The one-dimensional soft-Coulomb model of H₅⁺

Four electrons on a continuous line repel by w(r) = 1/√(r² + 1), in atomic units. Fixed nuclei of charges 1, 1, 1, 1 and 1 at x = −3, −1.5, 0, 1.5 and 3 attract each with v(x) = −1/√((x + 3)² + 1) − 1/√((x + 1.5)² + 1) − 1/√(x² + 1) − 1/√((x − 1.5)² + 1) − 1/√((x − 3)² + 1). E is the lowest singlet, and E′ the lowest triplet. Nuclear repulsion is not included.

Bounds, including those on v and orbital energies, are rounded outwards (lower ones down, upper ones up). Gaps come from the printed numbers.

Cutting the line at ±12 with Neumann conditions can only lower E, and v ≥ −0.429 outside. With one, two, three or four electrons out there, their repulsion dropped and the rest bounded as below, the energy is at least −5.949 − 0.429 = −6.378, −4.556 − 2 × 0.429 = −5.414, −2.564 − 3 × 0.429 = −3.851 or −4 × 0.429 = −1.716. So a lower bound for |x| < 12 holds on the whole line, up to −6.378.

At the nuclei, v(0) = −1/√10 − 1/√3.25 − 1 − 1/√3.25 − 1/√10 = −2.742, v(1.5) = −1/√21.25 − 1/√10 − 1/√3.25 − 1 − 1/√3.25 = −2.643 and v(3) = −1/√37 − 1/√21.25 − 1/√10 − 1/√3.25 − 1 = −2.252. Inside the cuts, orbitals 1 to 6 have energies of at least −2.564, −2.236, −1.875, −1.499, −1.149, −0.876. Dropping w gives E ≥ −2 × 2.564 − 2 × 2.236 = −9.600.

A preliminary trial state gives E ≤ −6.88. Bazley's inequality w ≥ P[P(w + c)⁻¹P]⁻¹P − c holds for any projection P and shift c > 0. If P keeps the orbital products with energy under the cutoff −6.88 + 6c, all others stay at or above −6.88, and a finite matrix gives the bound. Projected singly, the pairs in the orbitals (1,1,2,2), even or odd under exchange, would trade means for harmonic means:
pair | number | ⟨w⟩ | 1/⟨1/(w + 0.02)⟩ − 0.02
(1,1) even | 1 | 0.649 | 0.553
(1,2) odd | 3 | 0.525 − 0.138 ≈ 0.387 | 0.341
(1,2) even | 1 | 0.525 + 0.138 ≈ 0.663 | 0.570
(2,2) even | 1 | 0.519 | 0.377
First order is about −9.600 + 0.649 + 3 × 0.387 + 0.663 + 0.519 ≈ −6.608. The cutoff −6.76 keeps 110 singlets and gives −6.898. The best trial state's main configurations in the first eight orbitals have these uncertified weights.
orbitals | energy | in that matrix's lowest state | in the best trial state
(1,1,2,2) | −2 × 2.564 − 2 × 2.236 = −9.600 | 0.6806 | 0.6754
(1,1,2,4) | −2 × 2.564 − 2.236 − 1.499 = −8.863 | 0.1417 | 0.1434
(1,2,2,3) | −2.564 − 2 × 2.236 − 1.875 = −8.911 | 0.1274 | 0.1268
(1,1,3,3) | −2 × 2.564 − 2 × 1.875 = −8.878 | 0.0243 | 0.0252
(1,2,3,4) | −2.564 − 2.236 − 1.875 − 1.499 = −8.174 | 0.0050 | 0.0050
(1,2,2,5) | −2.564 − 2 × 2.236 − 1.149 = −8.185 | 0.0047 | 0.0048
(1,1,2,6) | −2 × 2.564 − 2.236 − 0.876 = −8.240 | 0.0039 | 0.0042
all others | – | 0.0124 | 0.0152

Rayleigh–Ritz with walls at ±12 gives upper bounds, and gaps are relative to w's effect, 2.72.
c | cutoff | Neumann states | lower | upper | gap | time
0.02 | −6.76 | 110 | −6.898 | −6.883 | 0.55% | 70 ms
0.15 | −5.98 | 271 | −6.8904 | −6.8845 | 0.22% | 0.14 s
0.3 | −5.08 | 662 | −6.8877 | −6.8850 | 0.099% | 0.51 s
So −6.8877 ≤ E ≤ −6.8850. Removing electrons in turn (the least spin is lowest, by Lieb–Mattis) leaves H₅²⁺ in [−5.94774, −5.94715], costing 0.93726 to 0.94055, then H₅³⁺ in [−4.55567, −4.55566], costing 1.39148 to 1.39208, then H₅⁴⁺ in [−2.56312, −2.56311], costing 1.99254 to 1.99256.

The same method encloses the other state.
state | bound without w (inside the cuts) | main orbitals and weight | lower | upper | minus E
lowest triplet | −9.239 | (1,1,2,3), 72% | −6.7013 | −6.6984 | [0.1837, 0.1893]

Moving the five nuclei gives:
spacings | nuclear repulsion | that plus E | E′ − E
0.5, 0.5, 0.5, 0.5 | 4w(0.5) + 3w(1) + 2w(1.5) + w(2) = 7.2556 | [−1.7652, −1.7623] | [0.3737, 0.3831]
1, 1, 1, 1 | 4w(1) + 3w(2) + 2w(3) + w(4) = 5.0451 | [−2.8414, −2.8373] | [0.3015, 0.3100]
1.5, 1.5, 1.5, 1.5 | 4w(1.5) + 3w(3) + 2w(4.5) + w(6) = 3.76574 | [−3.1220, −3.1192] | [0.1837, 0.1893]
2, 2, 2, 2 | 4w(2) + 3w(4) + 2w(6) + w(8) = 2.9693 | [−3.1433, −3.1403] | [0.1001, 0.1075]
3, 3, 3, 3 | 4w(3) + 3w(6) + 2w(9) + w(12) = 2.0620 | [−2.9994, −2.9970] | [0.0271, 0.0333]
So along this path the total has a local minimum between (1.5, 1.5, 1.5, 1.5) and (3, 3, 3, 3).